Three qubits on a triangle with antisymmetric exchange, and two modes with transverse and anisotropic coupling

With Pauli matrices X, Y, Z and untruncated oscillators a and b, in units of a's quantum,
H = 1.5(Z₁ + Z₂ + Z₃) + 0.25(X₁Z₂ − Z₁X₂ − X₁Z₃ + Z₁X₃ + X₂Z₃ − Z₂X₃) + a†a + 1.5b†b + 0.4(X₁ + X₂ + X₃)(a + a†) + [(0.5(X₁ + X₂ + X₃) + 0.25i(Y₁ + Y₂ + Y₃))b† + h.c.].
Bound the ground energy E from below, by sums of squares and by constraints on the ground state's moments.

Bounds are rounded outwards (lower ones down, upper ones up). Gaps and percentages come from the printed numbers, unless stated otherwise.

H is real and commutes with the relabelling (2 → 1, 3 → 2, 1 → 3) and the relabelling (3 → 1, 1 → 2, 2 → 3). A Ritz state with up to 16 quanta gives E ≤ −5.153050, which is S ≈ 0.653 below the uncoupled level at −4.500. Dropping the squares A†A with A = 0.4(X₁ + X₂ + X₃) + a and 1.5A†A with A = (1/3)(X₁ + X₂ + X₃) + (1/6)i(Y₁ + Y₂ + Y₃) + b leaves −1.105 + (5/3)(Z₁ + Z₂ + Z₃) − (49/75)(X₁X₂ + X₁X₃ + X₂X₃) + 0.25(X₁Z₂ − Z₁X₂ − X₁Z₃ + Z₁X₃ + X₂Z₃ − Z₂X₃) − (1/12)(Y₁Y₂ + Y₁Y₃ + Y₂Y₃), so E ≥ −6.2864, a gap of 1.7 S.

Any other squares A†A may be dropped too, if what remains acts on the qubits alone. Letting A combine a, a†, b, b† and qubit operators of the same symmetry gives −5.2161, closing 94% of that gap. Further terms in A, the best pair first, with the runners-up in brackets:
(Z₁Z₂a + Z₁Z₃a + Z₂Z₃a) and (Z₁Z₂a† + Z₁Z₃a† + Z₂Z₃a†): −5.1819, 97% closed (in their place, the pair with (Z₁Z₂b + Z₁Z₃b + Z₂Z₃b) would reach about −5.1884 and that with Z₁Z₂Z₃a −5.1887).
(Z₁Z₂b + Z₁Z₃b + Z₂Z₃b) and (Z₁Z₂b† + Z₁Z₃b† + Z₂Z₃b†): −5.1698, 99% closed (in their place, the pair with Z₁Z₂Z₃b would reach about −5.1721 and that with (X₁X₂b + X₁X₃b + X₂X₃b) −5.1758).
(Z₁b + Z₂b + Z₃b) and (Z₁b† + Z₂b† + Z₃b†): −5.1657, 99% closed (in their place, the pair with Z₁Z₂Z₃b would reach about −5.1658 and that with (Z₁a + Z₂a + Z₃a) −5.1670).

Pruned and rounded, such a certificate is H = R + Σ Qᵢⱼvᵢ†vⱼ, with Q positive semidefinite and given by its lower triangle:
v = (X₁ + X₂ + X₃, i(Y₁ + Y₂ + Y₃), X₁X₂X₃, X₁Y₂Y₃ + Y₁X₂Y₃ + Y₁Y₂X₃, a, a†, b, b†),
Q = [0.336; −0.225, 0.238; 0.031, −0.127, 0.152; 0.01, −0.04, 0.047, 0.017; 0.301, −0.154, −0.124, −0.039, 0.877; 0.099, −0.154, 0.124, 0.039, 0, 0.123; 0.287, 0.012, −0.145, −0.045, −0.163, −0.09, 1.254; 0.213, −0.238, 0.145, 0.045, 0.09, 0.163, 0, 0.246].
Expanding reproduces H's terms with oscillators, for example:
X₁a: 0.301 + 0.099 = 0.4
X₁b: 0.287 + 0.213 = 0.5
iY₁b: −0.012 − 0.238 = −0.25
a†a: 0.877 + 0.123 = 1
b†b: 1.254 + 0.246 = 1.5
iY₁a: 0.154 − 0.154 = 0
X₁X₂X₃a: −0.124 + 0.124 = 0
X₁Y₂Y₃a: −0.039 + 0.039 = 0
X₁X₂X₃b: −0.145 + 0.145 = 0
X₁Y₂Y₃b: −0.045 + 0.045 = 0
What remains is R = −2.294 + 1.05(Z₁ + Z₂ + Z₃) − 0.734(X₁X₂ + X₁X₃ + X₂X₃) + 0.25(X₁Z₂ − Z₁X₂ − X₁Z₃ + Z₁X₃ + X₂Z₃ − Z₂X₃) − 0.496(Y₁Y₂ + Y₁Y₃ + Y₂Y₃) + 0.06(Z₁Z₂ + Z₁Z₃ + Z₂Z₃) − 0.254(X₁X₂Z₃ + X₁Z₂X₃ + Z₁X₂X₃) − 0.08(Y₁Y₂Z₃ + Y₁Z₂Y₃ + Z₁Y₂Y₃), whose lowest eigenvalue gives E ≥ −5.279. This short version closes 89% of the first gap.

Allowing every A that is linear in the oscillators is the same as minimizing ⟨H⟩ over moments of degree 2 with all ⟨A†A⟩ ≥ 0, and gives −5.15324. An eigenstate also has ⟨[H, O]⟩ = 0, which that optimum violates. Of the most violated cases, these four gain most, with shares from unrounded bounds:
[H, X₁X₂X₃a] = −0.4(X₁X₂ + X₁X₃ + X₂X₃) − 0.5i(X₁Y₂a − Y₁X₂a − X₁Y₃a + Y₁X₃a + X₂Y₃a − Y₂X₃a) − X₁X₂X₃a + 3i(X₁X₂Y₃a + X₁Y₂X₃a + Y₁X₂X₃a) − 0.5(X₁X₂Z₃ab − X₁X₂Z₃b†a + X₁Z₂X₃ab − X₁Z₂X₃b†a + Z₁X₂X₃ab − Z₁X₂X₃b†a) has the mean −0.0022. Imposed alone, it closes under 1% of what is left.
[H, X₁b] = −0.5 + 0.25Z₁ − 0.5(X₁X₂ + X₁X₃) − 0.25i(X₁Y₂ + X₁Y₃) − 1.5X₁b + 3iY₁b − 0.5i(Y₁X₂b − Y₁X₃b) − 0.5(Z₁b² − Z₁b†b) has the mean 9.4e-4. Imposed alone, it closes under 1% of what is left.
[H, X₁Z₂b] = −0.5Z₂ − 0.25(X₁X₂ − Z₁Z₂) − 0.5iX₁Y₂ − 0.5X₁Z₂X₃ − 0.25iX₁Z₂Y₃ − 1.5X₁Z₂b + 3iY₁Z₂b − 0.5i(X₁Y₂Z₃b − Y₁Z₂X₃b) − 0.8i(X₁Y₂ab + X₁Y₂a†b) + 0.5(X₁X₂b² − X₁X₂b†b − Z₁Z₂b² + Z₁Z₂b†b) − i(X₁Y₂b² + X₁Y₂b†b) has the mean 8.3e-4. Imposed alone, it closes under 1% of what is left.
[H, Z₁X₂b] = −0.5Z₁ − 0.25(X₁X₂ − Z₁Z₂) − 0.5iY₁X₂ − 0.5Z₁X₂X₃ − 0.25iZ₁X₂Y₃ − 1.5Z₁X₂b + 3iZ₁Y₂b + 0.5i(Y₁X₂Z₃b − Z₁Y₂X₃b) − 0.8i(Y₁X₂ab + Y₁X₂a†b) + 0.5(X₁X₂b² − X₁X₂b†b − Z₁Z₂b² + Z₁Z₂b†b) − i(Y₁X₂b² + Y₁X₂b†b) has the mean 8.3e-4. Imposed alone, it closes under 1% of what is left.
A ground state has ⟨O†[H, O]⟩ ≥ 0 as well, since O cannot lower its energy. The cases that limit the fourth moments are
O = a²: ⟨0.8(X₁a†²a + X₂a†²a + X₃a†²a) + 2a†²a²⟩ ≤ 0.
O = ab: ⟨0.5(X₁a†b†a + X₂a†b†a + X₃a†b†a) + 0.25i(Y₁a†b†a + Y₂a†b†a + Y₃a†b†a) + 0.4(X₁a†b†b + X₂a†b†b + X₃a†b†b) + 2.5a†b†ab⟩ ≤ 0.
O = b²: ⟨X₁b†²b + X₂b†²b + X₃b†²b + 0.5i(Y₁b†²b + Y₂b†²b + Y₃b†²b) + 3b†²b²⟩ ≤ 0.

In the table O runs over the products whose commutator fits the degree, and ⟨Oᵢ†[H, Oⱼ]⟩ is a positive matrix. A row keeps the bound from a subset of its constraints if that came out higher.
constraints | moments | lower bound | gap/S | time
degree 2: squares | 185 | −5.15324 | 2.9e-4 | 50 ms
and [H, O] | 185 | −5.153145 | 1.5e-4 | 50 ms
and O†[H, O] | 185 | −5.153145* | 1.5e-4 | 0.2 s
degree 4: squares alone | 851 | −5.15324 | 2.9e-4 | 3 s
and O†[H, O] for O = a², ab, b² | 851 | −5.153110 | 9.2e-5 | 4 s
and [H, O] | 851 | −5.153067 | 2.6e-5 | 4 s
and O†[H, O] | 851 | −5.153067* | 2.6e-5 | 70 s
*Proved, but the solver was too inaccurate to tell whether these constraints give more.
Squares of degree 4 alone gain nothing, as their quartic terms cannot cancel. The solver's residuals are bounded with the ground state's ‖aᵏψ‖ ≤ 1.2ᵏ and ‖bᵏψ‖ ≤ 1.5ᵏ, which follow from taking those powers for O. Maximizing ⟨H⟩ under the last row's constraints gives E ≤ −5.121 with no trial state.

With ⟨H⟩ held below the Ritz bound, the sixth row encloses these moments of the equal mixture of ground states:
moment | first row's optimum (uncertified) | proved
⟨Z₁⟩ | −0.848 | [−0.8480, −0.8479]
⟨X₁Z₂⟩ | within 1e-4 of 0 | [−0.0003, 0.0003]
⟨Z₁X₂⟩ | within 1e-4 of 0 | [−0.0003, 0.0003]
⟨X₁a⟩ | −0.294 | [−0.2937, −0.2934]
⟨X₁b⟩ | −0.328 | [−0.3275, −0.3273]
⟨iY₁b⟩ | 0.144 | [0.1435, 0.1436]
⟨a²⟩ | 0.353 | [0.3520, 0.3524]
⟨a†a⟩ | 0.220 | [0.2184, 0.2188]
⟨b†b⟩ | 0.231 | [0.2307, 0.2309]